Binary alloy on the hcp lattice, with V₁, V₁′ and W

The infinite hcp lattice consists of the integer points (x, y, z) with x − y ≡ 0 mod 3 for even z and x − y ≡ 1 mod 3 for odd z, with metric R² = x² + xy + y² + 2z². Each site has an occupation n = 0 or 1, and H = Σ V nᵢnⱼ + Σ W nᵢnⱼnₖ, counting each pair once, with couplings labelled by symmetry class. A solute atom has n = 1, and a host atom n = 0. W acts on every image of the right triangle (0,0,0), (1,1,0), (0,2,1) (12 per site).

class | R² | example | pairs per site
1 | 3 | (0,0,0) to (1,1,0), Δz = 0 | 3
1′ | 3 | (0,0,0) to (1,0,1), Δz = ±1 | 3

Bound the least energy per site E₀ at each concentration θ from 0 to 1, for (V₁, V₁′, W) = (8, 1, −1), (20, −4, 1), (5, 4, 1), (3, 3, 1) and (20, 3, 2).

With spatial averages θ = ⟨n⟩, P = ⟨nᵢnⱼ⟩ and T = ⟨nᵢnⱼnₖ⟩, the energy per site is E = 3V₁P₁ + 3V₁′P₁′ + 12WT. An inequality that holds in every state of a small cluster can be averaged over all the cluster's symmetry images. That makes it a linear constraint on these moments in any configuration, periodic or not. Below, a, b, c, … are the values on a cluster's sites, in order, and brackets give the classes of their pairs. Coexisting domains of two structures attain the chord between their points (θ, E). Kanamori's method proves a chord to be E₀ by writing E minus the chord as a sum of nonnegative terms.

For (8, 1, −1), E = 24P₁ + 3P₁′ − 12T. A search of periodic cells suggests these structures, with moments (θ, P₁, P₁′, T):
I: the pure host; (0, 0, 0, 0); E = 0
II: solute atoms only at (0,0,0), (0,2,1), with periods (0,0,2), (2,2,0), (−2,4,0) (8-site cell, D0₁₉ order); (1/4, 0, 0, 0); E = 0
III: solute atoms only where y ≡ 0 mod 3 (6-site cell, space group Cmcm); (1/3, 0, 1/9, 0); E = 1/3
IV: solute atoms only where x + y ≡ 0 mod 2 (4-site cell, B19 order); (1/2, 1/6, 1/6, 1/6); E = 5/2
V: host atoms only at (0,0,0), (0,2,1), with periods (0,0,2), (2,2,0), (−2,4,0) (8-site cell, D0₁₉ order); (3/4, 1/2, 1/2, 1/2); E = 15/2
VI: the pure solute; (1, 1, 1, 1); E = 15

On the right triangle a (0,0,0), b (1,1,0), c (0,2,1) [ab in class 1; abc in T], L₁ = ⟨ab(1−c)⟩ = P₁ − T ≥ 0.
Chord I–II is exact, as E = 12L₁ + 12P₁ + 3P₁′ ≥ 0.
On the regular tetrahedron a (2,−1,0), b (0,0,0), c (1,1,0), d (1,0,1) [ab, ac, bc in class 1; ad, bd, cd in 1′], the integer N = a+b+c+d has ⟨N⟩ = 4θ and ⟨N²⟩ = 4θ + 6P₁ + 6P₁′, so (N−1)(N−2) ≥ 0 gives L₂ = 1 − 4θ + 3P₁ + 3P₁′ ≥ 0.
Chord II–III is exact, as E − (4θ − 1) = 12L₁ + L₂ + 9P₁ ≥ 0.
On (0,0,0), (1,1,0), (−1,2,0) [all pairs in class 1], (a+b+c−1)(a+b+c−2) ≥ 0 gives L₃ = 1 − 3θ + 3P₁ ≥ 0.
Chord III–IV is exact, as E − (13θ − 4) = 12L₁ + L₂ + 3L₃ ≥ 0.
On (0,0,0), (1,1,0), (0,2,1) [bc in class 1′; abc in T], L₄ = ⟨bc(1−a)⟩ = P₁′ − T ≥ 0.
On a (0,0,0), b (1,1,0), c (−1,2,0), d (0,3,0), e (1,0,1), f (0,2,1), add these lines, whose means follow the arrows:
  −(a + f) − 2(b + c + d) → −8θ
  2bc + ab + ac + bd + cd + ef → 7P₁
  df → P₁′
  −(aef + bce) → −2T
Over 2⁶ states the least sum is −3, so L₅ = 3 − 8θ + 7P₁ + P₁′ − 2T ≥ 0.
Chord IV–V is exact, as E − (20θ − 15/2) = (13/2)L₁ + (1/2)L₄ + (5/2)L₅ ≥ 0.
On (0,0,0), (1,1,0) [in class 1], L₆ = ⟨(1−a)(1−b)⟩ = 1 − 2θ + P₁ ≥ 0.
Chord V–VI is exact, as E − (30θ − 15) = 9L₁ + 3L₄ + 15L₆ ≥ 0.

The formation energies E − 15θ are −15/4 (II), −14/3 (III), −5 (IV) and −15/4 (V). A linear program at fixed θ also bounds E₀, starting from the range that the one-site moment leaves each term alone (Fréchet's inequalities). The table gives its bound at the θ of II, III, IV and V as larger clusters are admitted, and the worst gap there, relative to the 11/4 by which IV beats a random arrangement with the same θ, which has E = 21/4.

θ | 1/4 | 1/3 | 1/2 | 3/4 | gap
each term alone (Fréchet) | −3 | −4 | −6 | 9/2 | 309%
plus L on ≤ 3 sites | 0 | 0 | 5/2 | 15/2 | 12%
plus L on ≤ 4 sites | 0 | 1/3 | 5/2 | 15/2 | 0
plus L on ≤ 6 sites | 0 | 1/3 | 5/2 | 15/2 | 0

For (20, −4, 1), E = 60P₁ − 12P₁′ + 12T. The candidates are:
I: θ = 0, E = 0
III: θ = 1/3, E = −4/3
VII: solute atoms only where x + y + z ≡ 0 mod 2 (4-site cell, space group Pmmn); (1/2, 1/6, 1/3, 0); E = 6
VIII: host atoms only where x + y ≡ 0 mod 3 (6-site cell, space group Cmcm); (2/3, 1/3, 4/9, 2/9); E = 52/3
IX: host atoms only at (0,0,0), (1,3,1), with periods (0,0,2), (2,2,0), (−2,4,0) (8-site cell, space group Cmcm); (3/4, 1/2, 7/12, 1/3); E = 27
VI: θ = 1, E = 60

On the sites of L₂, N = a+b+c−d has ⟨N⟩ = 2θ and ⟨N²⟩ = 4θ + 6P₁ − 6P₁′, so N(N−1) ≥ 0 gives L₇ = θ + 3P₁ − 3P₁′ ≥ 0.
Chord I–III is exact, as E + 4θ = 4L₇ + 48P₁ + 12T ≥ 0.
Chord III–VII is exact, as E − (44θ − 16) = 16L₃ + 4L₇ + 12T ≥ 0.
On the sites of L₂, N = a+b+c−d has ⟨N⟩ = 2θ and ⟨N²⟩ = 4θ + 6P₁ − 6P₁′, so (N−1)(N−2) ≥ 0 gives L₈ = 1 − θ + 3P₁ − 3P₁′ ≥ 0.
On a (2,−1,0), b (0,0,0), c (3,0,0), d (1,1,0), e (−1,2,0), f (1,0,1), add:
  −(c + d + e) − 2(a + b) → −7θ
  ab + ac + ad + bd + be → 5P₁
  −df → −P₁′
  cdf + def → 2T
Over 2⁶ states the least sum is −3, so L₉ = 3 − 7θ + 5P₁ − P₁′ + 2T ≥ 0.
Chord VII–VIII is exact, as E − (68θ − 28) = 8L₃ + 2L₈ + 6L₉ ≥ 0.
On the regular octahedron a (0,0,0), b (1,1,0), c (−1,2,0), d (1,0,1), e (−1,1,1), f (0,2,1), add:
  −10(a + b + c + d + e + f) → −60θ
  2(ab + ac + bc + de + df + ef) → 12P₁
  2(ad + ae + bd + bf + ce + cf) → 12P₁′
  abe + abf + acd + acf + adf + aef + bcd + bce + bde + bef + cde + cdf → 12T
Over 2⁶ states the least sum is −28, so L₁₀ = 7 − 15θ + 3P₁ + 3P₁′ + 3T ≥ 0.
Chord VIII–IX is exact, as E − (116θ − 60) = 24L₆ + 8L₈ + 4L₁₀ ≥ 0.
On (0,0,0), (1,1,0), (0,2,1) [ab in 1; bc in 1′; abc in T], L₁₁ = ⟨b(1−a)(1−c)⟩ = θ − P₁ − P₁′ + T ≥ 0.
Chord IX–VI is exact, as E − (132θ − 72) = 72L₆ + 12L₁₁ ≥ 0.
The formation energies E − 60θ are −64/3 (III), −24 (VII), −68/3 (VIII) and −18 (IX). At θ = 2/3 the linear program's bound, with Fréchet's inequalities always kept, drops from 52/3 to 50/3 without L₈. No other single L matters there.

For (5, 4, 1), E = 15P₁ + 12P₁′ + 12T. The candidates are:
I: θ = 0, E = 0
II: θ = 1/4, E = 0
III: θ = 1/3, E = 4/3
X: solute atoms only where y + 2z ≡ 0, 1 mod 4 (8-site cell, space group Pnma); (1/2, 1/6, 1/6, 1/12); E = 11/2
VIII: θ = 2/3, E = 13
XI: host atoms only where 2x + 3z ≡ 0 mod 6 (6-site cell, space group P-62m); (5/6, 2/3, 2/3, 1/2); E = 24
VI: θ = 1, E = 39

Chord I–II is exact, as E = 15P₁ + 12P₁′ + 12T ≥ 0.
Chord II–III is exact, as E − (16θ − 4) = 4L₂ + 3P₁ + 12T ≥ 0.
On a (0,0,0), b (1,1,0), c (−1,2,0), d (2,2,0), e (0,3,0), f (1,0,1), g (−1,1,1), k (2,1,1), l (0,2,1), m (1,3,1), add:
  −3(a + d + g + m) − 6(c + e + f + k) − 10(b + l) → −56θ
  4(ce + fk) + 3(bc + be + fl + kl) + 2(ab + bd + gl + lm) + ac + de + fg + km → 32P₁
  4bl + 3(bf + bk + cl + el) + 2(ag + dm) + af + cg + dk + em → 24P₁′
  3(bcf + bek + cfl + ekl) + 2(acl + afl + bcg + bem + bfg + bkm + del + dkl) + abl + acf + bdl + bgl + blm + cfg + dek + ekm − (abg + agl + bdm + dlm) → 32T
Over 2¹⁰ states the least sum is −16, so L₁₂ = 2 − 7θ + 4P₁ + 3P₁′ + 4T ≥ 0.
Chord III–X is exact, as E − (25θ − 7) = L₂ + 3L₁₂ ≥ 0.
On the sites of L₁₀, add:
  −7(a + b + c + d + e + f) → −42θ
  2(ab + ac + bc + de + df + ef) → 12P₁
  2(ad + ae + bd + bf + ce + cf) → 12P₁′
  abe + abf + acd + acf + adf + aef + bcd + bce + bde + bef + cde + cdf → 12T
Over 2⁶ states the least sum is −16, so L₁₃ = 8 − 21θ + 6P₁ + 6P₁′ + 6T ≥ 0.
Chord X–VIII is exact, as E − (45θ − 17) = L₃ + 2L₁₃ ≥ 0.
Chord VIII–XI is exact, as E − (66θ − 31) = 3L₆ + 4L₁₀ ≥ 0.
On (0,0,0), (1,0,1) [in class 1′], L₁₄ = ⟨(1−a)(1−b)⟩ = 1 − 2θ + P₁′ ≥ 0.
Chord XI–VI is exact, as E − (90θ − 51) = 27L₆ + 12L₁₁ + 24L₁₄ ≥ 0.
The formation energies E − 39θ are −39/4 (II), −35/3 (III), −14 (X), −13 (VIII) and −17/2 (XI).

For (3, 3, 1), E = 9P₁ + 9P₁′ + 12T. The candidates are:
I: θ = 0, E = 0
II: θ = 1/4, E = 0
XII: solute atoms only where 4x − y ≡ 0, 3, 7, 10, 16, 18 mod 24 (16-site cell, space group Cmcm); (3/8, 1/8, 1/24, 0); E = 3/2
XIII: solute atoms only at (2,−1,0), (0,0,0), (0,3,0), (1,4,0), (0,−1,1), (4,0,1), (2,1,1), (0,2,1), with periods (0,0,2), (3,3,0), (−3,6,0) (18-site cell, space group Cmcm); (4/9, 5/27, 2/27, 1/27); E = 25/9
X: θ = 1/2, E = 4
XIV: host atoms only where 2x + 3z ≡ 0, 2 mod 6 (6-site cell, space group P-62m); (2/3, 1/2, 1/3, 1/6); E = 19/2
XI: θ = 5/6, E = 18
VI: θ = 1, E = 30

Chord I–II is exact, as E = 9P₁ + 9P₁′ + 12T ≥ 0.
Chord II–XII is exact, as E − (12θ − 3) = 3L₂ + 12T ≥ 0.
On a (2,−1,0), b (0,0,0), c (3,0,0), d (1,1,0), e (−1,2,0), f (2,2,0), g (0,3,0), k (3,−1,1), l (1,0,1), m (−1,1,1), o (2,1,1), p (0,2,1), r (1,3,1), add:
  −6(k + m + r) − 9(a + b + c + e + f + g) − 16(d + l + o + p) → −136θ
  6(ab + cf + eg) + 4(lo + lp + op) + 3(ad + bd + cd + de + df + dg + kl + ko + lm + mp + or + pr) → 66P₁
  6(al + bl + co + ep + fo + gp) + 4(dl + do + dp) + 3(ak + bm + ck + em + fr + gr) → 66P₁′
  3(acl + aco + adk + ado + alo + bdm + bdp + bel + bep + blp + cdk + cdl + clo + del + dem + dfp + dfr + dgo + dgr + dkl + dko + dlm + dmp + dor + dpr + elp + fgo + fgp + fop + gop) → 90T
Over 2¹³ states the least sum is −40, so L₁₅ = 20 − 68θ + 33P₁ + 33P₁′ + 45T ≥ 0.
Chord XII–XIII is exact, as E − ((92/5)θ − 27/5) = (1/15)L₂ + (4/15)L₁₅ ≥ 0.
On a (0,0,0), b (1,1,0), c (−1,2,0), d (1,0,1), e (0,2,1), add:
  −(a + c + d + e) − 2b → −6θ
  ab + bc → 2P₁
  bd + be → 2P₁′
  acd + ace + ade + cde → 4T
Over 2⁵ states the least sum is −2, so L₁₆ = 1 − 3θ + P₁ + P₁′ + 2T ≥ 0.
Chord XIII–X is exact, as E − (22θ − 7) = L₂ + 6L₁₆ ≥ 0.
On the sites of L₁₀, add:
  −4(a + b + c + d + e + f) → −24θ
  ab + ac + bc + de + df + ef → 6P₁
  ad + ae + bd + bf + ce + cf → 6P₁′
  abe + abf + acd + acf + adf + aef + bcd + bce + bde + bef + cde + cdf → 12T
Over 2⁶ states the least sum is −9, so L₁₇ = 3 − 8θ + 2P₁ + 2P₁′ + 4T ≥ 0.
Chord X–XIV is exact, as E − (33θ − 25/2) = L₁₃ + (3/2)L₁₇ ≥ 0.
Chord XIV–XI is exact, as E − (51θ − 49/2) = (7/2)L₁₀ + (3/2)L₁₁ ≥ 0.
Chord XI–VI is exact, as E − (72θ − 42) = 21L₆ + 12L₁₁ + 21L₁₄ ≥ 0.
The formation energies E − 30θ are −15/2 (II), −39/4 (XII), −95/9 (XIII), −11 (X), −21/2 (XIV) and −7 (XI).

For (20, 3, 2), E = 60P₁ + 9P₁′ + 24T. The candidates are:
I: θ = 0, E = 0
II: θ = 1/4, E = 0
III: θ = 1/3, E = 1
VII: θ = 1/2, E = 13
VIII: θ = 2/3, E = 88/3
IX: θ = 3/4, E = 173/4
XI: θ = 5/6, E = 58
VI: θ = 1, E = 93

Chord I–II is exact, as E = 60P₁ + 9P₁′ + 24T ≥ 0.
Chord II–III is exact, as E − (12θ − 3) = 3L₂ + 51P₁ + 24T ≥ 0.
On a (2,−1,0), b (0,0,0), c (3,0,0), d (1,1,0), e (−1,2,0), f (2,2,0), g (0,3,0), k (1,0,1), l (2,1,1), m (0,2,1), add:
  −(a + b + c + e + f + g + k + l + m) − 4d → −13θ
  ac + ad + bd + be + cd + de + df + dg + fg → 9P₁
  dk + dl + dm → 3P₁′
  akl + bkm + ckl + ekm + flm + glm → 6T
Over 2¹⁰ states the least sum is −4, so L₁₈ = 4 − 13θ + 9P₁ + 3P₁′ + 6T ≥ 0.
Chord III–VII is exact, as E − (72θ − 23) = 11L₃ + 3L₁₈ + 6T ≥ 0.
On the sites of L₁₅, add:
  −2(a + b + c + e + f + g) − 3(k + m + r) − 4(l + o + p) − 5d → −38θ
  ac + ad + bd + be + cd + de + df + dg + fg + kl + ko + lm + lo + lp + mp + op + or + pr → 18P₁
  ak + bm + ck + em + fr + gr → 6P₁′
  alo + blp + clo + dkl + dko + dlm + dmp + dor + dpr + elp + fop + gop → 12T
Over 2¹³ states the least sum is −14, so L₁₉ = 7 − 19θ + 9P₁ + 3P₁′ + 6T ≥ 0.
Chord VII–VIII is exact, as E − (98θ − 36) = 7L₃ + L₈ + 4L₁₉ ≥ 0.
Chord VIII–IX is exact, as E − (167θ − 82) = 21L₆ + 5L₈ + 8L₁₀ ≥ 0.
Chord IX–XI is exact, as E − (177θ − 179/2) = 51L₆ + (11/2)L₁₀ + (15/2)L₁₁ ≥ 0.
Chord XI–VI is exact, as E − (210θ − 117) = 84L₆ + 24L₁₁ + 33L₁₄ ≥ 0.
The formation energies E − 93θ are −93/4 (II), −30 (III), −67/2 (VII), −98/3 (VIII), −53/2 (IX) and −39/2 (XI).

The searches whose results were kept took 4 s.